Choosing N-representability conditions beyond P, Q and G: 11 electrons in 8 orbitals of the radical cation of trans-dichloroethylene with its Cl1–C2–C3–Cl4 dihedral at 150°

C₂H₂Cl₂⁺, the radical cation of trans-dichloroethylene (SMILES Cl/C=C/Cl, with its heavy atoms numbered from the left), turned about its C2–C3 bond so that the dihedral Cl1–C2–C3–Cl4 is 150° (from 180°). Bond lengths in Å: Cl1–C2, C3–Cl4 1.66; C2–C3 1.38. We keep 11 electrons in 8 localized ROHF/6-31G orbitals of the doublet, and freeze the other 36. Filled in the mean field: 1 = σ(C2–C3), 2 = s(Cl4), 3 = π(Cl1–C2), 4 = π(C3–Cl4), 5 = p(Cl4). Half filled: 6 = p(Cl1) − p(C2) − p(C3) − p(Cl4). Empty: 7 = π*(C2–C3), 8 = σ*(C2–C3).

H = Σ h_pq E_pq + ½ Σ (pq|rs)(E_pq E_rs − δ_qr E_ps), where E_pq = a_p†a_q + b_p†b_q, and a and b annihilate up and down electrons. Our bounds are for this finite model, defined by these rounded integrals, with h_pq = h_qp, (pq|rs) = (qp|rs) = (rs|pq) and all others zero. Repulsion integrals under 8 were replaced by their mean field. All energies are in millihartree.
h11 = −4459, h22 = −4561, h33 = −2873, h44 = −4078, h55 = −4095, h66 = −3487, h77 = −3388, h88 = −3234, h12 = 5, h13 = −3, h14 = −3, h15 = −24, h18 = 105, h23 = 6, h24 = 9, h25 = −20, h26 = −2, h28 = −8, h34 = −59, h35 = −2, h36 = 314, h37 = −107, h46 = −105, h47 = −39, h56 = 1, h58 = −22, h67 = −241
(11|11) = 755, (11|22) = 220, (11|33) = 280, (11|44) = 280, (11|55) = 244, (11|66) = 449, (11|77) = 498, (11|88) = 673, (22|22) = 623, (22|33) = 129, (22|44) = 481, (22|55) = 529, (22|66) = 245, (22|77) = 230, (22|88) = 224, (33|33) = 468, (33|44) = 150, (33|55) = 139, (33|66) = 281, (33|77) = 280, (33|88) = 281, (44|44) = 468, (44|55) = 445, (44|66) = 281, (44|77) = 280, (44|88) = 281, (55|55) = 538, (55|66) = 253, (55|77) = 246, (55|88) = 247, (66|66) = 366, (66|77) = 401, (66|88) = 435, (77|77) = 464, (77|88) = 500, (88|88) = 652
(16|16) = 48, (17|17) = 25, (18|18) = 148, (24|24) = 86, (25|25) = 106, (26|26) = 17, (27|27) = 8, (36|36) = 54, (37|37) = 33, (45|45) = 25, (46|46) = 54, (47|47) = 33, (67|67) = 119, (68|68) = 22, (78|78) = 37
(11|15) = −14, (11|25) = 10, (11|28) = 8, (11|34) = 22, (11|36) = −84, (11|37) = 51, (11|46) = −84, (11|47) = −51, (11|58) = −26, (22|18) = −25, (22|28) = −8, (22|34) = −9, (22|36) = −29, (22|46) = 100, (22|47) = 52, (22|58) = 29, (22|67) = 65, (33|18) = 38, (33|36) = 64, (33|37) = −23, (33|46) = −36, (33|58) = −10, (33|67) = −75, (44|18) = −38, (44|36) = −36, (44|46) = 64, (44|47) = 23, (44|58) = 14, (44|67) = 75, (55|18) = −27, (55|36) = −31, (55|46) = 73, (55|47) = 33, (55|58) = 24, (55|67) = 61, (66|34) = 11, (66|36) = −43, (66|37) = 28, (66|46) = −43, (66|47) = −28, (66|58) = −12, (77|34) = 15, (77|36) = −62, (77|37) = 43, (77|46) = −62, (77|47) = −43, (77|58) = −17, (88|15) = −12, (88|34) = 20, (88|36) = −78, (88|37) = 51, (88|46) = −78, (88|47) = −51, (88|58) = −25
(13|16) = −17, (13|78) = 14, (14|16) = −17, (14|78) = 14, (15|18) = −9, (15|67) = 8, (16|78) = −39, (17|38) = 8, (17|48) = 8, (17|68) = −23, (18|36) = −9, (18|37) = 32, (18|46) = 9, (18|47) = 32, (18|67) = −99, (24|26) = 37, (24|27) = 24, (25|28) = 12, (26|27) = 11, (34|36) = −8, (34|46) = −8, (36|37) = −36, (37|67) = −30, (38|68) = −8, (45|56) = 9, (46|47) = 36, (46|58) = 12, (47|67) = −30, (48|68) = −8

How cheaply can we bound the energy E of the lowest doublet to within 0.4? The variational 2-RDM (two-electron reduced density matrix) lower bound, or bootstrap, is a semidefinite program. Its unknowns are the one- and two-body moments (expectation values), and it minimizes ⟨H⟩ under conditions that the true state meets. The moments that it finds, the minimizer, need not be those of any state. They can be taken real, and averaged over spin rotations. For an open shell, averaging over rotations makes the program smaller but the bound weaker. We start with the sum rules ⟨N⟩ = 11, ⟨E_pq N⟩ = 11⟨E_pq⟩ and ⟨S²⟩ = ¾, and with ⟨O†O⟩ ≥ 0 for every O that removes two electrons (the P condition), adds two (Q) or moves one (G). At each step we try further conditions, going on to larger ones, up to a limit, if none gains much. We shortlist them by their results, and from that list keep the cheapest that meets the target, or else the cheapest that gains at least half as much as the best.

For orbital 1, say, α1 = a1†a1, β1 = b1†b1, α1′ = 1 − α1, n1 = E11, m1 = 2 − n1, q1 = n1 − 1, S1 is its spin, and z1, s1 and d1 project on zero, single and double occupation. A configuration lists the number of electrons in each orbital. The upper bound comes from a truncated configuration-interaction (CI) trial state, here multireference CISD (up to two electrons moved from 22222100, 12222011 or 02222102), at −26798.905. Its main configurations, with their weights rounded down, are 22222100 97.3%, 12222011 0.57%, 02222102 0.32%, 22212200 0.25%, 22212020 0.20%, 22202210 0.20%. We build several such states with the help of full CI, which is affordable here, and pick one with a small error. Full CI also guides the search, by showing how much is left to gain. Numbers are computed in floating point unless they are called proved. Proved bounds are rounded outwards. Unproved energies and gains can be off by 1 in their last digit, as we round them so that they add up. Working uses the printed numbers, an expectation value given without working uses the unrounded moments, and a 0 may be a small number rounded.

Step 1. P, Q and G give −26805.627, which leaves a gap of 6.722. We show a few of the moments, rounded, in units of 10⁻⁴. We mostly pick ones that differ a lot from the trial state's, or that a test below depends on.
moment | meaning | trial state | minimizer
d7 | π*(C2–C3) doubly occupied | 67 | 130
q6 | excess electrons in orbital 6 | −11 | 72
q6n7 | excess electrons in orbital 6 times electrons in π*(C2–C3) | −97 | −6
S1·S7 | spin correlation of σ(C2–C3) and π*(C2–C3) | 16 | 36
S6·S8 | spin correlation of orbital 6 and σ*(C2–C3) | 0 | 36
E76² | a pair from orbital 6 to π*(C2–C3) | −83 | −208
E71E86 | electrons from σ(C2–C3) to π*(C2–C3) and from orbital 6 to σ*(C2–C3) | −210 | 61
Against the trial state, the minimizer changes the terms of H that move no electrons by +9.56. Among the others, it saves most on moving two electrons from σ(C2–C3) and orbital 6 to π*(C2–C3) and σ*(C2–C3) (−3.64), then two electrons from π(C3–Cl4) to orbital 6 and π*(C2–C3) (−1.66), then a pair from σ(C2–C3) to σ*(C2–C3) (−1.66).

Erdahl's T1 condition is ⟨O†O + OO†⟩ ≥ 0 for any sum O of products of three annihilators. The three-body terms cancel. T2 is like T1, but for products of a creator followed by two annihilators. The negative eigenvalues of the whole T1 matrix, over spin orbitals, add up to −929 in those units, with most weight on products of the orbitals 178 (9%), 167 (8%), 168 (8%) and 477 (5%). Those of T2 add up to −5068, led by 7†67 (3%), 7†47 (3%), 7†37 (3%) and 7†78 (3%).

To find the numbered tests, we scan thousands of simple inequalities at the minimizer, and pick a few that it breaks, favouring short ones with a large estimated gain. For contrast, we sometimes add one that it meets.

(1) W = S7·S8 − 3 S1·S7 vanishes unless π*(C2–C3) has an unpaired electron. If only orbital 8 has one too, W ≥ −¾, and if only 1 has, W ≥ −¾. If both have, W is −½ in the quartet and ½ ± ½√13 in the doublets. So, rounding down, W ≥ −(11/8) s7.
⟨(11/8) s7 + S7·S8 − 3 S1·S7⟩ = (11/8)(49) + (−43) − 3(36) ≈ −84, which is impossible. The trial state gives 90. Mixing in 84/174 ≈ 48% of the trial state would repair it, so alone it can close at most that much of the gap.

(2) X = β6 + α7 + α8 − β7 − β8 takes integer values, so X(X − 1) ≥ 0.
⟨½X(X − 1)⟩ = ⟨β7 + β8 + β6α7 − β6β7 + β6α8 − β6β8 − α7β7 + α7α8 − β7α8 − α7β8 + β7β8 − α8β8⟩ = 155 + 87 + 70 − 82 + 33 − 57 − 130 + 30 − 58 − 58 + 30 − 45 = −25, which is impossible. The trial state gives 64.

(3) An orbital that is empty or doubly occupied acts as a spin ½ (Anderson's pseudospin), which adding a pair flips. W = ¼[(n6 − 1)(n7 − 1) − (E67² + E76²)] is a product of the pseudospins of orbital 6 and π*(C2–C3). It is ¼ or −¾ if neither is singly occupied, and otherwise 0. So W ≤ ¼(1 − s6).
⟨¼(1 − s6) − W⟩ = ⟨¼ + ¼ q6 − ¼ s6 − ¼ q6n7 + ½ E76²⟩ = 2500 + ¼(72) − ¼(9779) − ¼(−6) + ½(−208) = −29.25, which is impossible. The trial state gives 26.2. So alone it can close at most 29.25/55.45 ≈ 53% of the gap.

Braces limit O to some orbitals. Three sets in braces give the orbitals for each of O's three factors. Doublet or quartet limits O to that spin. We can ask that a few orbitals have a positive reduced density matrix, with only the electron numbers and spins that the other orbitals can complete. Its higher moments are new unknowns, shared with any other condition on those orbitals. Three-positivity is ⟨O†O⟩ ≥ 0 for every O with terms of degree one and three, with the three-body moments as new unknowns.
A condition's cost is its number of Lagrange multipliers: one for an equation or inequality, and r(r + 1)/2 for each spin block with r rows, which makes 6304 for P, Q and G. Its least eigenvalue is that of its matrix at the current minimizer, in the moments' units, with a row for each distinct product of operators. Its gain is the rise in the bound when we add it and solve again. A density matrix has a row for each allowed state. Higher moments are chosen to make the least eigenvalue as large as possible, even where kept conditions share them.
To search for good orbitals for a type of condition, we estimate the gains of many choices, solve with up to three of the most promising, and list the best. Other candidates may just take the orbitals of a numbered test. In all we solve with 16 conditions, and list 11.
condition | cost | least eigenvalue | gain
(3) alone | 1 | – | 0.239
(1) alone | 1 | – | 0.340
(3) for every choice of orbitals | 56 | – | 0.239
density matrix of {6,7,8} | 104 | −4.3 | 0.636
density matrix of {1,7,8} | 104 | −3.0 | 1.593
(2) for every choice of orbitals | 168 | – | 0.145
quartet T2 on {1,3,7,8} | 300 | −29 | 1.142
doublet T1 on {1,7,8}{1,7,8}{1,3,6,8} | 351 | −33 | 1.081
density matrix of {1,6,7,8} | 847 | −2.0 | 4.099
T2 on {1,3,4,6,7,8}†{1,8}{7,8} | 1074 | −38 | 2.058
three-positivity on {1,7,8} | 1094 | −28 | 1.593
We keep the density matrix of {1,6,7,8}, and the gap falls to 2.623.

Step 2.
moment | meaning | trial state | minimizer
n7 | electrons in π*(C2–C3) | 253 | 292
z3 | π(Cl1–C2) empty | 32 | 47
m4n7 | holes in π(C3–Cl4) times electrons in π*(C2–C3) | 142 | 206
S6·S7 | spin correlation of orbital 6 and π*(C2–C3) | 1 | 9
E64E74 | electrons from π(C3–Cl4) to orbital 6 and from π(C3–Cl4) to π*(C2–C3) | −449 | −575

The negative eigenvalues of T1 add up to −227, led by 477 (12%), 377 (12%), 168 (7%) and 467 (5%). Those of T2 add up to −1453, led by 4†47 (5%), 3†47 (4%), 3†37 (4%) and 4†37 (4%).

(4) While orbital 6 holds one electron, the other orbitals have spin 0 or 1, to make ½ in all. Then S6·S = ½(S² + S6² − (S − S6)²) is ¾ or −¼. So S6·S ≤ ¾ s6.
⟨S6·S⟩ = ⟨¾ s6 + S1·S6 + S2·S6 + S3·S6 + S4·S6 + S5·S6 + S6·S7 + S6·S8⟩ = ¾(9832) + (−2) + 0 + 1 + (−1) + 0 + 9 + 1 = 7382
⟨¾ s6 − S6·S⟩ = ¾(9832) − 7382 = −8, which is impossible. The trial state gives 0.6.

(5) This tests the amplitude for moving two electrons from π(Cl1–C2) and orbital 6 to π*(C2–C3) with the T2 operators u = b3†a3a7, v = b3†a6a7 and w = b7†a3a6, writing (u,v) for ⟨u†v + vu†⟩.
(u,u) = ⟨α3β3′α7 + α3′β3α7′⟩ = ⟨α3′ − α3′β3′ − α3′α7 + β3′α7⟩ = 64 − 47 − 53 + 47 = 11
(v,v) = ⟨β3′α6α7 + β3α6′α7′⟩ = ⟨1 − β3′ − α6 − α7 + β3′α6 + β3′α7 + α6α7⟩ = 10000 − 64 − 5001 − 146 + 43 + 47 + 64 = 4943
(w,w) = ⟨α3α6β7′ + α3′α6′β7⟩ = ⟨α6 − α3′α6 + α3′β7 − α6β7⟩ = 5001 − 42 + 47 − 58 = 4948
(u,v) = ⟨−a6†a3 + a6†a3β3′ + a6†a3α7⟩ = −(−136) + 14 + 16 = 166
(u,w) = ⟨−a7†b7†b3a6⟩ = −269
(v,w) = ⟨a7†b7†b3a3⟩ = −375
For O = 20u − v + w, (O,O) = 400(11) + 4943 + 4948 − 40(166) + 40(−269) − 2(−375) = −2359, which is impossible. The trial state gives 967.

We solve with 12 conditions, and list 9.
condition | cost | least eigenvalue | gain
(4) alone | 1 | – | 0.038
(4) for every choice of orbitals | 8 | – | 0.038
quartet T2 on {3,4,6,7} | 300 | −16 | 0.320
(5) for every choice of orbitals | 336 | – | 0.096
density matrices of {3,4,6}, {3,4,7}, {3,6,7} and {4,6,7} | 416 | −1.2 | 0.983
density matrix of {3,4,6,7} | 847 | −1.0 | 1.249
T2 on {1,3,4,6,7,8}†{1,8}{7,8} | 1074 | −8.0 | 0.060
doublet T1 on {1,8}{1,3,4,6,7}{3,4,6,7,8} | 1275 | −14 | 0.383
quartet T2 on {3,4,6,7,8}†{1,4,7,8}{3,4,7,8} | 1275 | −7.4 | 0.120
The last addition has cut the gain of T2 on {1,3,4,6,7,8}†{1,8}{7,8} from 2.058 to 0.060. We keep the density matrices of {3,4,6}, {3,4,7}, {3,6,7} and {4,6,7}, and the gap falls to 1.640.

Step 3. The unit is now 10⁻⁵.
moment | meaning | trial state | minimizer
m5 | holes in p(Cl4) | 23 | 152
q6 | excess electrons in orbital 6 | −114 | 63
S5·S8 | spin correlation of p(Cl4) and σ*(C2–C3) | −14 | −90
E81² | a pair from σ(C2–C3) to σ*(C2–C3) | −11425 | −11695
E64E85 | electrons from π(C3–Cl4) to orbital 6 and from p(Cl4) to σ*(C2–C3) | −1785 | −4300

The negative eigenvalues of T1 add up to −1074, led by 168 (15%), 148 (9%), 178 (9%) and 577 (7%). Those of T2 add up to −5737, led by 8†18 (4%), 6†18 (3%), 1†18 (3%) and 1†58 (3%).

(6) Let T = S1 + S8, the spin of σ(C2–C3) and σ*(C2–C3), and R = S − T. They must couple to spin ½, so T·S = ½(S² + T² − R²) is 0 if T² = 0, and otherwise has these ranges: T² = ¾, −¼ to ¾; T² = 2, −½ to 1. So T² + 3 T·S ≥ 0.
⟨T²⟩ = ⟨¾ s1 + ¾ s8 + 2 S1·S8⟩ = ¾(792) + ¾(791) + 2(−513) ≈ 161
⟨T·R⟩ = ⟨S1·S2 + S1·S3 + S1·S4 + S1·S5 + S1·S6 + S1·S7 + S2·S8 + S3·S8 + S4·S8 + S5·S8 + S6·S8 + S7·S8⟩ = 1 + (−47) + (−39) + 20 + (−15) + 138 + (−1) + 28 + 22 + (−90) + 7 + (−218) = −194
With T·S = T² + T·R, ⟨T² + 3 T·S⟩ = ⟨4 T² + 3 T·R⟩ = 4(161) + 3(−194) = 62, so it holds. The trial state gives 344.

T2′ extends T2 by letting each of its two squares add its own single annihilators, on any of the same orbitals, to O.
We solve with 26 conditions, and list 12. From a long list like this one we also drop some at random, but never the best of all.
condition | cost | least eigenvalue | gain
(6) alone | 1 | – | 0.000
T2 on {3,4,6,7}†{1,8}{1,5,8} | 606 | −81 | 0.040
density matrix of {3,4,6,7} | 847 | −1.1 | 0.266
quartet T2 on {1,3,4,5,6,7,8}†{1,7,8}{5,7,8} | 903 | −48 | 0.077
three-positivity on {1,2,8} | 1094 | −1.3 | 0.001
T1 on {1,3,4,6,7,8} | 2695 | −134 | 0.207
T2′ on {1,5,7,8} | 2928 | −16 | 0.025
three-positivity on {1,5,7,8} | 5732 | −12 | 0.096
T1 on {1,3,4,5,6,7,8} | 6958 | −142 | 0.326
quartet T2 on {1,3,4,6,7,8}†{1,3,4,6,7,8}{3,4,5,6,7,8} | 8001 | −65 | 0.257
all of T1 | 15792 | −142 | 0.334
T2 on {1,3,4,6,7,8}†{1,7,8}{1,3,4,5,6,7} | 22623 | −124 | 0.377
We keep the density matrix of {3,4,6,7}, and the gap falls to 1.374.

Step 4. The unit is now 10⁻⁴.
moment | meaning | trial state | minimizer
m5 | holes in p(Cl4) | 2 | 16
q6 | excess electrons in orbital 6 | −11 | 3
S5·S8 | spin correlation of p(Cl4) and σ*(C2–C3) | −1 | −9
E64E85 | electrons from π(C3–Cl4) to orbital 6 and from p(Cl4) to σ*(C2–C3) | −178 | −433
E81E76 | electrons from σ(C2–C3) to σ*(C2–C3) and from orbital 6 to π*(C2–C3) | 1029 | 1053
Against the trial state, the minimizer changes the terms of H that move no electrons by +2.83. Among the others, it saves most on moving two electrons from π(C3–Cl4) and p(Cl4) to orbital 6 and σ*(C2–C3) (−0.61), then two electrons from σ(C2–C3) and orbital 6 to π*(C2–C3) and σ*(C2–C3) (−0.43), then a pair from σ(C2–C3) to σ*(C2–C3) (−0.38).

The negative eigenvalues of T1 add up to −95, led by 168 (17%), 148 (12%), 178 (10%) and 138 (7%). Those of T2 add up to −499, led by 8†18 (4%), 1†18 (3%), 6†18 (3%) and 7†18 (3%).

We solve with 8 conditions, and list 7.
condition | cost | least eigenvalue | gain
density matrix of {1,5,7,8} | 847 | −0.07 | 0.173
quartet T2 on {1,3,4,5,6,7,8} | 10878 | −5.9 | 0.312
all of T1 | 15792 | −12 | 0.304
T2 on {1,3,4,6,7,8}†{1,4,7,8}{1,3,5,7,8} | 20961 | −13 | 0.262
T2 on {1,3,4,6,7,8}†{1,7,8}{1,3,4,5,6,7} | 22623 | −12 | 0.347
quartet T2 | 25200 | −5.9 | 0.319
T2′ on {1,3,4,5,6,7}†{1,3,5,7}{1,3,4,5,6,7,8} | 38271 | −13 | 0.429
We keep quartet T2 on {1,3,4,5,6,7,8}, and the gap falls to 1.062.

Step 5.
moment | meaning | trial state | minimizer
m5 | holes in p(Cl4) | 2 | 12
q6 | excess electrons in orbital 6 | −11 | 2
s6 | orbital 6 singly occupied | 9815 | 9796
E64E85 | electrons from π(C3–Cl4) to orbital 6 and from p(Cl4) to σ*(C2–C3) | −178 | −344
E81E76 | electrons from σ(C2–C3) to σ*(C2–C3) and from orbital 6 to π*(C2–C3) | 1029 | 1049

The negative eigenvalues of T2 add up to −149, led by 8†18 (4%), 6†18 (4%), 1†58 (3%) and 1†18 (3%).

condition | cost | least eigenvalue | gain
density matrices of {1,2,5}, {1,2,8}, {2,5,8} and {2,6,8} | 416 | −0.02 | 0.004
three-positivity on {1,4,6,7,8} | 21330 | −3.1 | 0.257
quartet T2 | 25200 | −0.30 | 0.007
T2′ on {1,3,4,5,6,7}†{1,3,5,7}{1,3,4,5,6,7,8} | 38271 | −7.6 | 0.181
We keep three-positivity on {1,4,6,7,8}, and the gap falls to 0.805.

Step 6.
moment | meaning | trial state | minimizer
n7 | electrons in π*(C2–C3) | 253 | 270
q6 | excess electrons in orbital 6 | −11 | −2
s6 | orbital 6 singly occupied | 9815 | 9798
E64E85 | electrons from π(C3–Cl4) to orbital 6 and from p(Cl4) to σ*(C2–C3) | −178 | −321
E81E76 | electrons from σ(C2–C3) to σ*(C2–C3) and from orbital 6 to π*(C2–C3) | 1029 | 1045

The negative eigenvalues of T2 add up to −80, led by 1†58 (5%), 6†18 (4%), 8†18 (4%) and 1†18 (4%).

We solve with 4 conditions, and list 3.
condition | cost | least eigenvalue | gain
density matrix of {1,2,5,8} | 847 | −0.01 | 0.010
quartet T2 on {1,2,4,5,6,7,8} | 10878 | −0.16 | 0.003
three-positivity on {1,3,6,7,8} | 21330 | −4.7 | 0.181
We keep three-positivity on {1,3,6,7,8}, and the gap falls to 0.624.

We stop here, as the program now has too many unknowns.

These six additions cost 55648, and fall short of the target. Leaving out each addition in turn would lose 0.083, 0.000, 0.184, 0.097, 0.195 and 0.181. For comparison, P, Q and G would leave 2.186 with all of T1 at a cost of 15792, or 0.310 with all of T2′ at a cost of 164856.

For the member of the multiplet with Sz = S, which S₊ annihilates, instead of the average over rotations, P, Q and G alone would cost 18200 and leave an energy gap of 2.248.

For the conditions that we kept, the Lagrange multipliers write H as a constant plus terms with nonnegative expectation values (a sum-of-squares certificate, too long to print). Rounding them and the trial state, checking in exact arithmetic and rounding the result outwards proves −26799.529 ≤ E ≤ −26798.904.
Evaluating the certificate in the trial state shows where the remaining gap is, rounded so as to add up: 0.031 in P, 0.063 in Q, 0.184 in G, 0.023 in the density matrix of {1,6,7,8}, 0.055 in the density matrix of {3,4,6,7}, 0.077 in quartet T2 on {1,3,4,5,6,7,8}, 0.104 in three-positivity on {1,4,6,7,8} and 0.087 in three-positivity on {1,3,6,7,8}. The other condition has under 0.001. Full CI gives −26798.980, so 0.075 of the gap is the trial state's own error.